Twelve impenetrable particles of unequal masses

Point particles of masses 1, 6, 4, 1, 1, 3, 4, 3, 4, 3, 3 and 6 keep that order in a hard box of length 1. H = −Σ(1/mᵢ)∂ᵢ², and ψ vanishes at every contact, so this is a billiard in a 12-simplex. Bound its ground energy E, in units of π².

Bounds are rounded outwards (lower ones down, upper ones up). Percentages come from the printed bounds.

Equal masses m are free fermions with E = 650/m, and adding mass lowers E, so 325/3 ≤ E ≤ 650.

Let s₀, …, s₁₂ be the gaps. Their product φ is positive, and its local energy Hφ/φ, whose minimum is a lower bound (Barta), is 2/(s₀s₁) + 1/(3s₁s₂) + 1/(2s₂s₃) + 2/(s₃s₄) + 2/(s₄s₅) + 2/(3s₅s₆) + 1/(2s₆s₇) + 2/(3s₇s₈) + 1/(2s₈s₉) + 2/(3s₉s₁₀) + 2/(3s₁₀s₁₁) + 1/(3s₁₁s₁₂). Apply AM–GM with the weights (8, 2, 3, 6, 6, 3, 3, 4, 3, 4, 4, 4)/50. The resulting monomial is least at s = (8, 10, 5, 9, 12, 9, 6, 7, 7, 7, 8, 8, 4)/100, so π²E ≥ 8×50³/(4⁴·5⁵·6¹⁸·7²¹·8³²·9²¹·10¹⁰·12³⁵·24⁴)^(1/50), or E ≥ 161.4.

Dropping the kinetic energy of every (k + 1)-th particle turns it into a wall that may stand anywhere. A block between walls costs e/length², and by Hölder the blocks together cost at least (Σ∛e)³. Unequal blocks are triangles and tetrahedra, certified by finite elements. Their e and all cube roots are rounded down.

k | frozen particles | blocks' masses and e | cost
1 | 1, 3, 5, 7, 9, 11 | (6) 1/6; (1) 1; (3) 1/3; (3) 1/3; (3) 1/3; (6) 1/6 | (0.550 + 1 + 0.693 + 0.693 + 0.693 + 0.550)³ ≥ 72.98
1 | 2, 4, 6, 8, 10, 12 | (1) 1; (4) 1/4; (1) 1; (4) 1/4; (4) 1/4; (3) 1/3 | (1 + 0.629 + 1 + 0.629 + 0.629 + 0.693)³ ≥ 96.07
2 | 1, 4, 7, 10 | (6, 4) 1.031; (1, 3) 3.111; (3, 4) 1.450; (3, 6) 1.214 | (1.010 + 1.459 + 1.131 + 1.066)³ ≥ 101.5
2 | 2, 5, 8, 11 | (1) 1; (4, 1) 2.812; (3, 4) 1.450; (4, 3) 1.450; (6) 1/6 | (1 + 1.411 + 1.131 + 1.131 + 0.550)³ ≥ 142.4
2 | 3, 6, 9, 12 | (1, 6) 2.475; (1, 1) 5; (4, 3) 1.450; (3, 3) 5/3 | (1.352 + 1.709 + 1.131 + 1.185)³ ≥ 155.4
3 | 1, 5, 9 | (6, 4, 1) 5.678; (3, 4, 3) 4.304; (3, 3, 6) 3.752 | (1.784 + 1.626 + 1.553)³ ≥ 122.2
3 | 2, 6, 10 | (1) 1; (4, 1, 1) 9.474; (4, 3, 4) 3.835; (3, 6) 1.214 | (1 + 2.115 + 1.565 + 1.066)³ ≥ 189.7
3 | 3, 7, 11 | (1, 6) 2.475; (1, 1, 3) 10.12; (3, 4, 3) 4.304; (6) 1/6 | (1.352 + 2.163 + 1.626 + 0.550)³ ≥ 184.3
3 | 4, 8, 12 | (1, 6, 4) 5.857; (1, 3, 4) 6.752; (4, 3, 3) 4.237 | (1.802 + 1.890 + 1.618)³ ≥ 149.7

Each particle moves in k of its k + 1 rows, so E ≥ 72.98 + 96.07 ≥ 169.0, E ≥ (101.5 + 142.4 + 155.4)/2 ≥ 199.6 and E ≥ (122.2 + 189.7 + 184.3 + 149.7)/3 ≥ 215.3. From above, try Πsᵃ, with a power a for each gap.

gap | adjacent Σ1/m | a | Σ(1/m)/(2a − 1) | mean s
s₀ | 1 | 3/2 | 1/2 | 4/50.5 = 0.079
s₁ | 1 + 1/6 = 7/6 | 7/4 | 7/15 | 4.5/50.5 = 0.089
s₂ | 1/6 + 1/4 = 5/12 | 5/4 | 5/18 | 3.5/50.5 = 0.069
s₃ | 1/4 + 1 = 5/4 | 7/4 | 1/2 | 4.5/50.5 = 0.089
s₄ | 1 + 1 = 2 | 2 | 2/3 | 5/50.5 = 0.099
s₅ | 1 + 1/3 = 4/3 | 7/4 | 8/15 | 4.5/50.5 = 0.089
s₆ | 1/3 + 1/4 = 7/12 | 5/4 | 7/18 | 3.5/50.5 = 0.069
s₇ | 1/4 + 1/3 = 7/12 | 5/4 | 7/18 | 3.5/50.5 = 0.069
s₈ | 1/3 + 1/4 = 7/12 | 5/4 | 7/18 | 3.5/50.5 = 0.069
s₉ | 1/4 + 1/3 = 7/12 | 5/4 | 7/18 | 3.5/50.5 = 0.069
s₁₀ | 1/3 + 1/3 = 2/3 | 3/2 | 1/3 | 4/50.5 = 0.079
s₁₁ | 1/3 + 1/6 = 1/2 | 5/4 | 1/3 | 3.5/50.5 = 0.069
s₁₂ | 1/6 | 1 | 1/6 | 3/50.5 = 0.059

With Σ(2a + 1) = 50.5 and the fourth column's sum, Dirichlet's integral gives π²E ≤ 49.5×48.5×(16/3)/4. A polynomial factor improves on it:

degree | terms | E ≤ | excess over 215.3 | time
0 | 1 | 324.4 | 51% | 10 ms
1 | 13 | 318.6 | 48% | 10 ms
2 | 91 | 294.5 | 37% | 30 ms
3 | 455 | 286.9 | 33% | 0.8 s

So 215.3 ≤ E ≤ 286.9, where the lower bound is that of k = 3. The last trial state has the mean gaps (0.082, 0.088, 0.064, 0.092, 0.108, 0.094, 0.071, 0.071, 0.070, 0.070, 0.074, 0.067, 0.049).